The best order of 6 unequal ions in a linear harmonic trap

6 classical particles move on the x axis: 4 of kind A (charge q = 2, trap energy x²), 1 of kind B (charge q = 4, trap energy 2x²) and 1 of kind C (charge q = 9, trap energy 4.5x²). A pair at distance r adds qq′/r. Find the order in the ground state, and enclose its energy E₀.

Bounds, including the cost of other orders, are rounded outwards (lower ones down, upper ones up), and the closest rival's energy down and its slack up. Percentages come from the printed bounds.

Clusters first. Write each trap energy as kx²/2. The k total 21, so Lagrange's identity bounds the trap energy below by Σ_pairs kk′r²/42, and each pair can be minimized alone.
pair | number | energy | best r | minimum
AA | 6 | (2/21)r² + 4/r | 2.759 | 2.1748
AB | 4 | (4/21)r² + 8/r | 2.759 | 4.3495
AC | 4 | (3/7)r² + 18/r | 2.759 | 9.7864
BC | 1 | (6/7)r² + 36/r | 2.759 | 19.5728
So E₀ ≥ 89.16. The sum of a triple's three such pair energies has the minimum (certified as below) AAA 7.279 (×4), ABA 11.855 (×6), ACA 22.937 (×6), ACB 35.905 (×4). Each pair lies in 4 triples, and dividing the total by 4 gives E₀ ≥ 95.37. The 15 clusters of 4, divided by 6, give 101.75. The 6 clusters of 5, divided by 4, give 106.45.

In a fixed order each pair energy is convex in x′ − x, so it lies above its tangent at trial positions, a constant force qq′/r². The particles then decouple. With G the net force on one from the others, minimizing kx²/2 − Gx gives E ≥ E_trial − Σ (kx − G)²/(2k) for that whole order. Take AABCAA at −3.38, −2.35, −1.19, 0.59, 2.21, 3.28. For each later particle, a row gives the distance, the pair energy and the force on that particle.
A₁ | 1.03, 3.8835, 3.77 | 2.19, 3.653, 1.668 | 3.97, 4.534, 1.142 | 5.59, 0.7156, 0.128 | 6.66, 0.6006, 0.09
A₂ | 1.16, 6.8966, 5.945 | 2.94, 6.1224, 2.082 | 4.56, 0.8772, 0.192 | 5.63, 0.7105, 0.126
B₃ | 1.78, 20.2247, 11.362 | 3.4, 2.3529, 0.692 | 4.47, 1.7897, 0.4
C₄ | 1.62, 11.1111, 6.859 | 2.69, 6.6914, 2.488
A₅ | 1.07, 3.7383, 3.494
particle | G | kx | slack
A₁ | −6.798 | −6.76 | 0.00036
A₂ | −4.575 | −4.7 | 0.0039
B₃ | −4.841 | −4.76 | 0.00082
C₄ | 5.239 | 5.31 | 0.00028
A₅ | 4.377 | 4.42 | 0.00046
A₆ | 6.598 | 6.56 | 0.00036
The rows' pair energies sum to 13.3867 + 14.6067 + 24.3673 + 17.8025 + 3.7383, and the trap adds 36.9881. The minimum for AABCAA is therefore in [110.8834, 110.8897].

trial for AABCAA | lower | upper | gap/E₀
equal spacing 1.3 from −3.35, matched to the equilibrium | 76 | 115 | 35%
equilibrium rounded to 0.1 | 110.37 | 110.94 | 0.51%
equilibrium rounded to 0.01 | 110.8834 | 110.8897 | 0.0057%
equilibrium rounded to 0.001 | 110.888909 | 110.888964 | 5.0×10⁻⁵%
Measured from the final upper bound, the cluster bounds leave 20%, 14%, 8.2% and 4.0%.

The closest rival, AAACBA, taken at −3.39, −2.37, −1.46, 0.04, 1.89, 3.25, has the unbalanced forces −0.046, 0.088, −0.069, 0.004, 0.074, −0.03, so it can't go below its energy less its slack, 110.9547 − 0.0046 = 110.9501. Certifying all 15 orders (up to reflection) at their equilibria, in interval arithmetic, took 0.02 s.
rank | order | spacings | E, at least
1 | AABCAA | 1.04, 1.15, 1.78, 1.62, 1.07 | 110.888957
2 | AAACBA | 1.02, 0.91, 1.50, 1.85, 1.36 | 110.9543
3 | AACABA | 1.07, 1.62, 1.48, 1.11, 1.32 | 111.137
4 | AAACAB | 1.02, 0.90, 1.50, 1.53, 1.22 | 111.667
5 | AACAAB | 1.07, 1.61, 1.45, 0.85, 1.16 | 112.07
6 | AABACA | 1.02, 1.12, 1.06, 1.46, 1.86 | 112.21
7 | AAABCA | 1.01, 0.87, 1.06, 1.75, 1.87 | 112.25
8 | AAAACB | 1.00, 0.86, 0.83, 1.44, 2.00 | 112.53
9 | ABAACA | 1.31, 1.06, 0.81, 1.44, 1.86 | 112.69
10 | ACAAAB | 1.86, 1.43, 0.80, 0.81, 1.14 | 113.72
11 | AAABAC | 1.00, 0.86, 1.03, 1.04, 1.47 | 115.03
12 | AABAAC | 1.01, 1.11, 1.01, 0.80, 1.45 | 115.23
13 | AAAABC | 0.99, 0.84, 0.80, 1.01, 1.76 | 115.28
14 | ABAAAC | 1.29, 1.04, 0.77, 0.78, 1.44 | 115.80
15 | BAAAAC | 1.12, 0.79, 0.76, 0.78, 1.43 | 116.87
The first equilibrium's energy is at most 110.888958. So 110.888957 ≤ E₀ ≤ 110.888958, and the ground state is AABCAA. Any inequivalent order costs at least 0.065 more, about 0.059% of E₀.